Stability against breakup of charges (+3, −2, +1, −1, −1) of masses (2, 2, 1.5, 1.5, 1) in a plane

Five point charges move in a continuous plane, with H = Σ pᵢ²/2mᵢ + Σᵢ<ⱼ qᵢqⱼ/rᵢⱼ and ħ = 1. Particles 1 to 5 have charges +3, −2, +1, −1, −1 and masses 2, 2, 1.5, 1.5, 1. E is the bottom of the spectrum, at zero total momentum. Labels such as 12 name groups of particles. Is there a bound state, and by how much?

All bounds are rounded outwards (lower ones down, upper ones up). Percentages come from the printed numbers and, except the first trial function's, are rounded down.

By the HVZ theorem the continuum starts at the lowest breakup into two fragments. A trial energy proves binding only against lower bounds on those. A fragment with no attraction counts as 0, and a pair with attraction −g/r and ν = 1/mᵢ + 1/mⱼ has −2g²/ν. Triples are bounded below by a verified local energy (Barta) or by their pairs, and quadruples by a splitting into triples. Upper bounds come from Gaussians or from their own breakups. Rounded outwards:
12: g = 6, ν = 1, energy −72
14: g = 3, ν = 7/6, energy [−15.429, −15.428]
15: g = 3, ν = 1.5, energy −12
23: g = 2, ν = 7/6, energy [−6.858, −6.857]
34: g = 1, ν = 4/3, energy −1.5
35: g = 1, ν = 5/3, energy −1.2
123: [−72.114, −72.000], not shown to be below its pair 12
124: [−75.177, −74.839], at least 3.9% below its pair 12
125: [−74.349, −73.915], at least 2.6% below its pair 12
134: [−15.455, −15.428], not shown to be below its pair 14
135: [−12.023, −12.000], not shown to be below its pair 15
145: [−22.909, −22.839], at least 48% below its pair 14
234: [−6.870, −6.857], not shown to be below its pair 23
235: [−6.870, −6.857], not shown to be below its pair 23
345: [−1.562, −1.551], at least 3.4% below its pair 34
1234: [−75.889, −74.842]
1235: [−74.706, −73.942]
1245: [−75.882, −74.880]
1345: [−22.990, −22.839]
2345: [−6.870, −6.857]

The breakups are:
fragments | their charges | energy
124 + 35 | 0, 0 | [−76.377, −76.039]
125 + 34 | 0, 0 | [−75.849, −75.415]
1245 + 3 | −1, +1 | [−75.882, −74.880]
1234 + 5 | +1, −1 | [−75.889, −74.842]
1235 + 4 | +1, −1 | [−74.706, −73.942]
345 + 12 | −1, +1 | [−73.562, −73.551]
123 + 45 | +2, −2 | [−72.114, −72.000]
145 + 23 | +1, −1 | [−29.767, −29.696]
1345 + 2 | +2, −2 | [−22.990, −22.839]
235 + 14 | −2, +2 | [−22.299, −22.285]
234 + 15 | −2, +2 | [−18.870, −18.857]
134 + 25 | +3, −3 | [−15.455, −15.428]
135 + 24 | +3, −3 | [−12.023, −12.000]
2345 + 1 | −3, +3 | [−6.870, −6.857]
245 + 13 | −4, +4 | 0
The lowest is 124 + 35.

A first trial function is exp(−Σ aᵢⱼrᵢⱼ²), with a₁₂ = 56, a₁₄ = 1.3, a₁₅ = 0.042, a₂₃ = 0.031, a₃₄ = 0.013, a₃₅ = 0.54 and the rest zero. Its kinetic energy is Σaν ≈ (56 × 1 + 1.3 × 7/6 + 0.042 × 1.5 + 0.031 × 7/6 + 0.013 × 4/3 + 0.54 × 5/3) ≈ 58.5. Each ⟨1/r⟩ is √(2π/Ω), where Ω is the pair's resistance in a network of conductances aᵢⱼ: Ω₁₂ = 0.01785, Ω₁₃ = 12.07, Ω₁₄ = 0.7628, Ω₁₅ = 12.11, Ω₂₃ = 12.08, Ω₂₄ = 0.7805, Ω₂₅ = 12.12, Ω₃₄ = 12.60, Ω₃₅ = 1.781, Ω₄₅ = 12.65. The potential energy is −6 × 18.76 + 3 × 0.7215 − 3 × 2.870 − 3 × 0.7203 − 2 × 0.7212 + 2 × 2.837 + 2 × 0.7200 − 0.7062 − 1.878 + 0.7048 ≈ −117.4. The total, about −58.9, is 23% short of −76.377.

Sums of such Gaussians, with every aᵢⱼ locally optimized as a random search adds terms, under a growing cap on their widths, give in ball arithmetic the upper bounds U. Margins are relative, and rounded down.
Gaussians | U | margin below −76.377 | below −76.039 (no proof) | seconds
1 | −59.1 | −22.7% | −22.3% | 0.05
4 | −74.3 | −2.72% | −2.29% | 0.2
12 | −75.6 | −1.02% | −0.578% | 0.8
35 | −75.996 | −0.499% | −0.0566% | 1.7
100 | −76.039 | −0.443% | 0% | 4.0
300 | −76.323 | −0.0708% | 0.373% | 20

The best U is 0.28 below the fragments' own upper bound, but two upper bounds prove nothing. Binding stays unproved until 124 + 35 can be shown to lie above −76.323. A separate splitting of H into triples gives E ≥ −79.26, so the binding energy is at most 3.23.

In the last trial state (⟨1/r⟩ is rounded so as to raise the energy, and ⟨r⟩ is uncertified):
pairs | qᵢqⱼ | ⟨1/r⟩ | ⟨r⟩ | ⟨r⟩ of the pair alone
12 | −6 | 23.740 | 0.0847 | 0.0833
13 | +3 | 1.6654 | 0.951 | –
14 | −3 | 4.8318 | 0.462 | 0.194
15 | −3 | 2.5362 | 0.866 | 0.250
23 | −2 | 1.7229 | 0.951 | 0.292
24 | +2 | 4.2283 | 0.467 | –
25 | +2 | 2.3589 | 0.868 | –
34 | −1 | 2.1658 | 0.910 | 0.667
35 | −1 | 2.3098 | 0.828 | 0.833
45 | +1 | 1.6507 | 0.997 | –